Ising star of five spins with a mode that stretches one bond and shortens another

With Pauli matrices X, Y, Z, and no cut-off on the quanta, whose energy is the unit,
H = h + a†a + gV(a + a†), g = 0.4,
h = 0.5(X₁ + X₂ + X₃ + X₄ + X₅) − 0.5(Z₁Z₂ + Z₁Z₃ + Z₁Z₄ + Z₁Z₅),
V = −Z₁Z₂ + Z₁Z₄.
Enclose the lowest energy E.

Bounds are rounded outwards (lower ones down, upper ones up). Gaps come from the printed numbers.

h has the lowest level −3.03915. With |A|² = A†A, dropping |a + gV|² leaves h − 0.16V² ≥ −3.299, where
V² = 2 − 2Z₂Z₄.
The bound ignores the commutators
C = [h, V] = i(Y₁Z₂ + Z₁Y₂ − Y₁Z₄ − Z₁Y₄),
D = [V, C] = −4X₁ − 2(X₂ + X₄) + 4X₁Z₂Z₄,
C†C = 4 + 2(X₁X₂ + X₁X₄ − Y₂Y₄ − Z₂Z₄).

Eigenstates have ⟨[H, Va]⟩ = ⟨(C − V)a − gV²⟩ = 0. Adding cg times this and its adjoint turns the square into |a + g(1 − c)V − gcC|², and leaves h − g²[(1 + c²)V² − c(1 − c)D + c²C†C]. Its lowest level, a lower bound on E for any c, is at least −3.218 at c = 0.1, −3.196 at 0.15, −3.186 at 0.2, −3.188 at 0.25 and −3.201 at 0.3 (near the best of eleven values tried, 20 ms in all). For c = 0.2 the operator is
h − 0.1664V² + 0.0256D − 0.0064C†C = −0.3584 + 0.3976X₁ + 0.4488(X₂ + X₄) + 0.5(X₃ + X₅) − 0.0128(X₁X₂ + X₁X₄ − Y₂Y₄) − 0.5(Z₁Z₂ + Z₁Z₃ + Z₁Z₄ + Z₁Z₅) + 0.3456Z₂Z₄ + 0.1024X₁Z₂Z₄.

The adiabatic bound works with the coordinate q = (a + a†)/2 instead. The zero-point energy of an oscillator of frequency κ gives a†a ≥ (1 − κ²)q² − (1 − κ)/2, and what is left can be minimized at each q. The lowest level of h + 0.8qV is concave in q, so it lies above its chords, and its slope is at most 1.6 in size. At q = 0, ±0.2, …, ±1 it is at least −3.04, −3.057, −3.11, −3.205, −3.346, −3.531. With κ = 0.65 the worst piece is −3.04 − 0.085q + 0.5775q² − 0.175, at q ≈ 0.074, so E ≥ −3.219. A finer and wider grid gives −3.190 at κ = 0.7, and a coherent state at q = 0 gives E ≤ −3.039.

Ritz gives −3.111 with 1 quantum, −3.1242 with 2 and −3.126622 with 4. From below, E ≥ x if every 32×32 pivot Fₙ = h + n − x − (n + 1)g²VFₙ₊₁⁻¹V is positive, where a completed square shows Fₙ ≥ n/2 for large n. With that and Ritz at 15 quanta, E is in [−3.1266558, −3.1266557] (70 ms). Relative to the shift from h's level (≈ 0.0875) the gaps are 197% (square), 68% (commutator) and 72% (adiabatic).

uncertified means | h | V² | D | C†C
lowest level at c = 0 | −2.98 | 1.99 | 6.71 | 6.41
at c = 0.2 | −3.00 | 1.82 | 6.19 | 6.17
Ritz state, with ⟨a†a⟩ ≈ 0.054 | −2.96 | 1.64 | 5.42 | 6.15

As g varies, with the lower bounds on the left:
g | square | commutator (c) | adiabatic (κ) | E | coherent state
0.1 | −3.053 | −3.047 (0.2) | −3.050 (0.98) | [−3.044, −3.043] | −3.039
0.2 | −3.094 | −3.070 (0.2) | −3.075 (0.93) | [−3.058, −3.057] | −3.039
0.3 | −3.171 | −3.113 (0.2) | −3.120 (0.85) | [−3.083, −3.082] | −3.039
0.4 | −3.299 | −3.186 (0.2) | −3.190 (0.7) | [−3.127, −3.126] | −3.039
0.6 | −3.786 | −3.496 (0.2) | −3.579 (0.2) | [−3.350, −3.349] | −3.134
0.8 | −4.683 | −4.319 (0.1) | −4.584 (0.1) | [−4.141, −4.140] | −4.108